Boundary terms in a cluster bound for the ionic t–V model on the triangular necklace at n = 5/6

Spinless fermions move on an infinite one-dimensional lattice with sites A, B and C in each cell. Each cell's bonds, with the far end's cell offset in brackets, are of three types:
  α (in triangles): A–B, A–C, with t = 1, V = 3
  β (in triangles): B–C, with t = 1, V = 3
  γ (backbone): A–A(1), with t = 0.5, V = 1.5
Coordination numbers are 4 for A, and 2 for B and C.

  H = Σ_bonds [−t T_ij + V n_i n_j] + Σ_sites ε n_i,

with T_ij = c†_i c_j + h.c. and n_i = c†_i c_i. Here ε = −0.25 on A; ε = 0.25 on B and C. There are n = 5/6 fermions per site, or 5/2 per cell, and e is the ground-state energy per site.

Take the cluster A0 B0 C0 A1 B1 C1 A2, with sites numbered 1 to 7 in that order. Sites are named by position, so B1 is site B of cell 1. Which equalities between the means of equivalent operators raise its lower bound on e most, once the weights of H's own terms are optimized?

Bounds are rounded outwards (lower ones down, upper ones up). Gaps and percentages come from the printed numbers.

Averaging a ground state over the lattice's symmetries keeps its energy and gives equivalent terms equal means. The equivalent sites are B ~ C. So if a cluster operator h has the same total coefficient, for each type of term, as one cell of H − μ Σ n_i, then 3e − 2.5μ = ⟨h⟩, which is at least the lowest level λ of h over all sectors of particle number. Each bound has its own best μ, and a cluster's means refer to a mixture of the lowest states of h with the right density. The cluster has the bonds α 12 13 45 46, β 23 56, γ 14 47. Equal weights give
  h = −0.5(T_12 + T_13 + T_23 + T_45 + T_46 + T_56) − 0.25(T_14 + T_47) + 1.5(n_1 n_2 + n_1 n_3 + n_2 n_3 + n_4 n_5 + n_4 n_6 + n_5 n_6) + 0.75(n_1 n_4 + n_4 n_7) − (1/12)(n_1 + n_4 + n_7) + 0.125(n_2 + n_3 + n_5 + n_6) − μ[(1/3)(n_1 + n_4 + n_7) + 0.5(n_2 + n_3 + n_5 + n_6)],
and e ≥ 1.51421 at μ ≈ 9.37. The largest sector has 35 states. Some of the means that should agree are (uncertified)
  n_1 0.549, n_4 0.094, n_7 0.996;
  T_12 0.204, T_45 0.283;
  n_1 n_2 0.526, n_4 n_5 0.071;
  T_14 0.295, T_47 0.126;
  n_1 n_4 0.025, n_4 n_7 0.089.
The optimized weights, at μ = 8.17, round to
  h = −1.21(T_12 + T_13)/2 − 0.79(T_45 + T_46)/2 − 0.73 T_23 − 0.27 T_56 − 0.1 T_14 − 0.4 T_47 + 3.23(n_1 n_2 + n_1 n_3)/2 + 2.77(n_4 n_5 + n_4 n_6)/2 + 1.16 n_2 n_3 + 1.84 n_5 n_6 + 1.56 n_1 n_4 − 0.06 n_4 n_7 − 4.48 n_1 − 3.95 n_4 + 0.01 n_7 − 8.09(n_2 + n_3)/2 − 7.75(n_5 + n_6)/2.
With 0, 1, 2, … fermions the lowest levels are about 0.00, −5.50, −9.97, −12.01, −14.00, −14.519, −14.518, −13.76. The proved minimum gives e ≥ [−14.51910 + 8.17 × 2.5]/3 ≥ 1.96863. A separate certificate, not shown, has less rounded coefficients, and its own minimum over all particle numbers gives 1.96876.

Upper bounds come from trial states. Uncorrelated sites, filled at random so as to minimize just the on-site terms, have energy 125/48. A Hartree–Fock state in a doubled cell (densities that differ by up to 0.58 on equivalent sites) gives e ≤ 1.99618. Matrix-product states of bond dimension 16 and 40 give e ≤ 1.99238 and 1.99231. A gap is the distance from a lower bound to 1.99231, relative to the energy 125/48 − 1.99231 ≈ 0.61186 gained over the uncorrelated sites.

If operators F and G are equivalent in the lattice, a multiple of F − G may be added to h, and the best one forces ⟨F⟩ = ⟨G⟩. Below, operators are averaged over the permutations generated by (5 6) and (2 3). For the five types of operator whose means disagree most, among simple ones on up to three orbitals, imposing just the most violated relation gives
  n_1 T_24 − n_4 T_57, with mean 0.039: e ≥ 1.97075;
  n_2 T_34 − n_5 T_67, with mean 0.038: e ≥ 1.97016;
  T_24 − T_57, with mean 0.038: e ≥ 1.97016;
  n_7 T_45 − n_1 T_45, with mean 0.014: e ≥ 1.96991;
  n_1 T_56 − n_7 T_56, with mean 0.009: e ≥ 1.96988.
Each step below makes such trials and keeps the best, reoptimizing all coefficients. An arrow is a translation, and ~ another symmetry.
step | F | G | their sites | ⟨F⟩, ⟨G⟩ before | both after | lower bound | its rise as a share of the starting gap
1 | n_1 T_24 | n_4 T_57 | A0 B0 A1 → A1 B1 A2 | −0.136, −0.175 | −0.149 | 1.97075 | 8.5%
2 | n_7 T_45 | n_4 T_12 | A2 A1 B1 → A1 A0 B0 | 0.192, 0.184 | 0.185 | 1.97103 | 1.2%
3 | n_5 T_67 | n_5 T_16 | B1 C1 A2 ~ B1 A0 C1 | −0.147, −0.161 | −0.152 | 1.97117 | 0.6%
4 | n_1 T_57 | n_7 T_15 | A0 B1 A2 ~ A2 A0 B1 | −0.079, −0.085 | −0.080 | 1.97122 | 0.2%

Optimizing the weights of H's terms imposes 9 relations and gives 1.96876. Whole families add to that:
family | more relations | lower bound | share of that gap closed
+ n_k T_ij | 23 | 1.97127 | 11%
+ n_i n_j | 2 | 1.97098 | 9.4%
+ n_k n_i n_j | 8 | 1.97098 | 9.4%
+ T_ij | 2 | 1.97016 | 5.9%
+ the families on up to two orbitals together | 4 | 1.97110 | 10%
+ the families on up to three orbitals together | 35 | 1.97127 | 11%
The single families' largest mismatches at the optimized weights are n_1 T_24 −0.136 against n_4 T_57 −0.175; n_1 n_5 0.536 against n_5 n_7 0.531; n_1 n_5 n_6 0.514 against n_5 n_6 n_7 0.505; T_24 −0.135 against T_57 −0.173.
The last row took <0.1 s from a warm start, and the four chosen relations reach 98% of its gain over their starting point.

The gap 0.02104 of the best bound splits among the terms of H by the difference of their uncertified means:
term | coefficient per site | mean in the bound | in the best trial state | part of the gap
T_ij on α bonds | −2/3 | 0.2194 | 0.2202 | −0.001
n_i n_j on α bonds | 2 | 0.5274 | 0.5278 | 0.001
n_i n_j on β bonds | 1 | 0.9452 | 0.9444 | −0.001
T_ij on γ bonds | −1/6 | 0.5933 | 0.5002 | 0.016
n_i n_j on γ bonds | 0.5 | 0.1646 | 0.1763 | 0.006
Three smaller terms, not listed, make up 0.0001.

Result: 1.97127 ≤ e ≤ 1.99231, a gap of 3.4%. The lower bound comes from adding the family n_k T_ij, by a separate certificate that is not shown.